Bounds on the spin states of a linear bridge between formally t₂g² and t₂g⁵ ions

The cluster has eight orbitals and 11 electrons, with model parameters in eV:
- ion A: orbitals xz, yz and xy at ε = −2, with yz raised by 1; U = 6, J = 1
- ligand L: orbitals x and y at ε = −8; U = 4, J = 0.8
- ion B: orbitals xz, yz and xy at ε = −16, with xz and yz raised by 1; U = 6, J = 1
Each atom has Σ εᵢnᵢ + U Σ nᵢ↑nᵢ↓, plus Kanamori's (U − 5J/2)nᵢnⱼ − 2J Sᵢ·Sⱼ + J(c†ᵢ↑c†ᵢ↓cⱼ↓cⱼ↑ + h.c.) for each pair of its orbitals. The hopping −t Σσ (c†ᵢσ cⱼσ + h.c.) has t = 0.7 for A(xz)–L(x), A(yz)–L(y), B(xz)–L(x) and B(yz)–L(y).

E(S) is this finite model's lowest energy with total spin S, measured from −54 eV, the rounded minimum without hopping. Which spin is lowest, and how much of the Hilbert space does a proof need?

Bounds are rounded outwards (lower ones down, upper ones up, after a tiny safety margin that can shift even round values). Unless stated otherwise, differences and percentages come from the printed numbers.

Write n(s) for an atom with n electrons and spin s. The atomic multiplets used below are
- A: 1(1/2) at −2; 2(1) at −1 and 0; 2(0) at 1 and 2; 3(3/2) at 4; 3(1/2) at 6.586, 7 and 9.414
- L: 2(1) at −14.4; 3(1/2) at −16; 4(0) at −16
- B: 4(1) at −39; 4(0) at −37; 5(1/2) at −37; 6(0) at −32

Sort the states of spin S into classes by the multiplet on each atom. If a state's parts have lengths xₖ, then ⟨H⟩ ≥ Σ fₖxₖ² − 2Σ τₖₗxₖxₗ, where fₖ is class k's atomic energy and τₖₗ, for l < k, is the norm of the hopping between two classes. So this comparison matrix's lowest eigenvalue bounds E(S) from below. H also conserves the parity of the electron count in each of {A(xz), L(x), B(xz)}, {A(yz), L(y), B(yz)}, A(xy) and B(xy), so each parity sector can have its own matrix, and E(S) is at least the least of their bounds. Numerically a lowest state lies in (even, even, odd, even) for S = 1/2 and 3/2. There the matrix has 85 classes for S = 1/2 and 44 classes for S = 3/2, of which the table lists the main ones.

class | A L B | f | τ to earlier rows, S = 1/2 | τ to earlier rows, S = 3/2 | x² at the bound, S = 1/2 | true weight
1 | 2(1) 4(0) 5(1/2) | 0 | – | – | 0.862 | 0.940
2 | 2(1) 4(0) 5(1/2) | 1 | – | – | 0.043 | 0.0001
3 | 2(0) 4(0) 5(1/2) | 2 | – | no such state | 0.006 | <10⁻⁵
4 | 2(0) 4(0) 5(1/2) | 3 | – | no such state | 0.002 | <10⁻⁵
5 | 3(3/2) 4(0) 4(1) | 3 | – | – | 0.003 | 0.001
6 | 1(1/2) 4(0) 6(0) | 4 | – | no such state | 0.001 | 0.0009
7 | 2(1) 3(1/2) 6(0) | 5 | 0.700 to 1, 0.857 to 6 | 0.700 to 1 | 0.018 | 0.019
8 | 3(3/2) 3(1/2) 5(1/2) | 5 | 0.808 to 1, 0.808 to 2, 0.990 to 5 | 0.808 to 1, 0.808 to 2, 0.990 to 5 | 0.037 | 0.025
9 | 3(3/2) 4(0) 4(0) | 5 | no such state | 0.990 to 8 | – | –
10 | 2(1) 3(1/2) 6(0) | 6 | 0.700 to 2, 0.857 to 6 | 0.700 to 2 | 0.001 | 0.00006
11 | 3(1/2) 3(1/2) 5(1/2) | 7.586 | 0.647 to 1, 0.268 to 2, 0.647 to 3, 0.268 to 4 | 0.647 to 1, 0.268 to 2 | 0.010 | 0.007
12 | 3(1/2) 3(1/2) 5(1/2) | 8 | 0.572 to 1, 0.572 to 2, 0.990 to 3, 0.990 to 4 | 0.572 to 1, 0.572 to 2 | 0.011 | 0.005
13 | 3(1/2) 3(1/2) 5(1/2) | 10.414 | 0.268 to 1, 0.647 to 2, 0.268 to 3, 0.647 to 4 | 0.268 to 1, 0.647 to 2 | 0.002 | 0.0006
14 | 3(3/2) 2(1) 6(0) | 11.6 | 0.808 to 7, 0.990 to 8, 0.808 to 10 | 0.639 to 7, 0.990 to 8, 0.639 to 10 | 0.0007 | 0.0004
the rest | … | … | … | … | 0.003 | 0.0005

With their entries unrounded, the whole matrices' lowest eigenvalues are at least −0.4151 and −0.3940. Next, keep all states below a cut in f. Alone they give an upper bound. Keeping their coupling to the rest, whose own block is replaced by floors from its comparison matrix, gives a lower bound. For S = 1/2 the cuts keep 2, 13, 38, 164 and 243 of 1008 states. The last row is a verified diagonalization, and the others took 7.6 s in all.

method | E(1/2) | E(3/2)
classes by charge alone | ≥ −0.5075 | ≥ −0.3972
classes by multiplet | ≥ −0.4358 | ≥ −0.4118
classes by multiplet and parity | ≥ −0.4151 | ≥ −0.3940
cut at 1 eV | [−0.416, 0.001] | [−0.394, 0.001]
cut at 3 eV | [−0.416, 0.001] | [−0.394, 0.001]
cut at 6 eV | [−0.383, −0.225] | [−0.378, −0.222]
cut at 10 eV | [−0.3422, −0.3149] | [−0.3305, −0.3110]
cut at 16 eV | [−0.3339, −0.3270] | [−0.3267, −0.3221]
all states | [−0.33235, −0.33234] | [−0.32546, −0.32545]

For S = 1/2 the multiplet bound in the sector shown misses the last row's upper end by 0.08276 eV, or 25% of |E(1/2)|, which measures the gain from hopping. Making the true state's couplings between classes all negative accounts for 1% of the unrounded slack; that part is interference around loops of classes. Finer classes needn't help: for S = 3/2, splitting the charge classes by multiplet lowers the bound. The ground state is a doublet, as the same diagonalization puts the spins not shown at or above 2.506 eV, and the quartet is 6.88 to 6.90 meV higher. Given its upper bound, the rows down to the cut at 10 eV already exclude the other spin shown.

With every hopping scaled, the bound by multiplet and parity and a Lanczos vector give these brackets.

factor | E(1/2) | E(3/2) | width/|E(1/2)|
0.25 | [−0.02102, −0.02072] | [−0.02096, −0.02069] | 1.4%
0.5 | [−0.0878, −0.0829] | [−0.0868, −0.0824] | 5.9%
1.5 | [−1.147, −0.751] | [−1.029, −0.717] | 53%
2 | [−2.344, −1.348] | [−2.008, −1.242] | 74%